A strict-correlation bound on the ground state of four electrons hopping on 7 sites of a triangular lattice

A finite lattice model has four spin-polarized electrons, at most one per site. Along two unit vectors at 60°, the sites are A (2,0), B (3,0), C (1,1), D (2,1), E (0,2), F (1,2), G (2,2):

    A B
   C D
  E F G

The gate-screened pair energy 120(1/r − 1/√(r² + 36)) is rounded to w = 100, 50, 41, 27 at squared distances r² = 1, 3, 4, 7. An attraction −w to each of E, F and G (−140 on the site itself) gives the rounded site energies v = A −132, B −118, C −250, D −250, E −281, F −340, G −281. With n_i counting the particles on site i, the Hamiltonian is Ĥ = T + Σ v_i n_i + W, where W is the total repulsion and T hops with amplitude −t = −15 along the bonds AB, AC, AD, BD, CD, CE, CF, DF, DG, EF, FG. E₀ is its lowest eigenvalue.

Bounds are rounded outwards (lower ones down, upper ones up). Gaps come from the printed numbers.

The pair energies are
    B   C   D   E   F   G
A 100 100 100  41  50  41
B      50 100  27  41  50
C         100 100 100  50
D              50 100 100
E                 100  41
F                     100

Upper bounds. Without hopping, a best configuration (list of occupied sites) is AEFG, with repulsion 41 + 50 + 41 + 100 + 41 + 100 = 373 and site energy −1034, so E₀ ≤ −661. A trial vector from diagonalizing 35 states gives E₀ ≤ −704.84, with ⟨n⟩ = A 0.34, B 0.24, C 0.18, D 0.30, E 0.98, F 0.97, G 0.99. Gaps are relative to the 43.84 that hopping gains.

Lower bounds. For any potential u, Ĥ = (T + Σ (v_i + u_i) n_i) + (W − Σ u_i n_i). The first part describes free fermions, and is at least the sum of its lowest filled levels, which are rounded down here. The second is classical, and is at least its minimum over the 35 configurations.
1. Take u = 0. The filled levels sum to −354.02 − 285.52 − 277.64 − 258.88 = −1176.06. The classical minimum is 300, at ABEG. So E₀ ≥ −876.06 (gap 391%).
2. Take u = −v, which leaves bare hopping. The filled levels sum to −51.68 − 19.19 − 9.28 + 8.57 = −71.58. The classical minimum is 373 − 1034 = −661, at AEFG (tied with BEFG, CEFG and DEFG). So E₀ ≥ −732.58 (gap 63%).
3. Take the mean field of the trial occupations, Σ_{j≠i} w_ij ⟨n_j⟩, rounded and shifted: u = (12, 0, 132, 132, 2, 83, 13). The filled levels sum to −292.94 − 274.10 − 242.85 − 154.61 = −964.50. The classical minimum is 491 − 347 = 144, at BCDF. So E₀ ≥ −820.50 (gap 264%).
4. Maximize over u, which is Kohn–Sham theory with the strictly correlated functional, and round: u = (14, 0, 132, 132, 100, 182, 73). The filled levels sum to −217.82 − 192.01 − 158.00 − 143.22 = −711.05. The classical minimum is 373 − 369 = 4, at AEFG (tied with BCEF, BCFG, BDEF, BEFG, CDEF, CDEG, CEFG and DEFG). So E₀ ≥ −707.05 (gap 5.0%).

Before u is rounded, mixtures of the free ground states and of the classical minima share one density, A 0.37, B 0.26, C 0.19, D 0.30, E 0.98, F 0.92, G 0.99 (uncertified; rounding makes them total 4.01). The determinant of the filled levels is itself a trial state, with energy at most −703.0. The gap of 2.21 has two sources: the trial vector lies 0.95 above step 4's sum of levels and 1.26 above its classical minimum. Eight of the vector's likeliest configurations are
configuration | repulsion W | Σu | W − Σu above its minimum | probability
AEFG | 41 + 50 + 41 + 100 + 41 + 100 = 373 | 369 | 0 | 0.316
DEFG | 50 + 100 + 100 + 100 + 41 + 100 = 491 | 487 | 0 | 0.271
BEFG | 27 + 41 + 50 + 100 + 41 + 100 = 359 | 355 | 0 | 0.220
CEFG | 100 + 100 + 50 + 100 + 41 + 100 = 491 | 487 | 0 | 0.140
BCEG | 50 + 27 + 50 + 100 + 50 + 41 = 318 | 305 | 9 | 0.0099
ACEG | 100 + 41 + 41 + 100 + 50 + 41 = 373 | 319 | 50 | 0.0066
BCFG | 50 + 41 + 50 + 100 + 50 + 100 = 391 | 387 | 0 | 0.0055
CDFG | 100 + 100 + 50 + 100 + 100 + 100 = 550 | 519 | 27 | 0.0049

Changing the hopping, with u optimized anew and each gap relative to that hopping's gain:
t | E₀ ≥, with u = 0 | E₀ ≥, best u | E₀ ≤ | gap
2 | −854.3 | −666.300 | −666.239 | 1.2%
5 | −858.2 | −674.844 | −674.504 | 2.5%
15 | −876.1 | −707.05 | −704.84 | 5.0%
20 | −887.0 | −724.57 | −721.21 | 5.6%
50 | −971.5 | −839.65 | −828.74 | 6.5%
200 | −1586.8 | −1511.96 | −1485.66 | 3.2%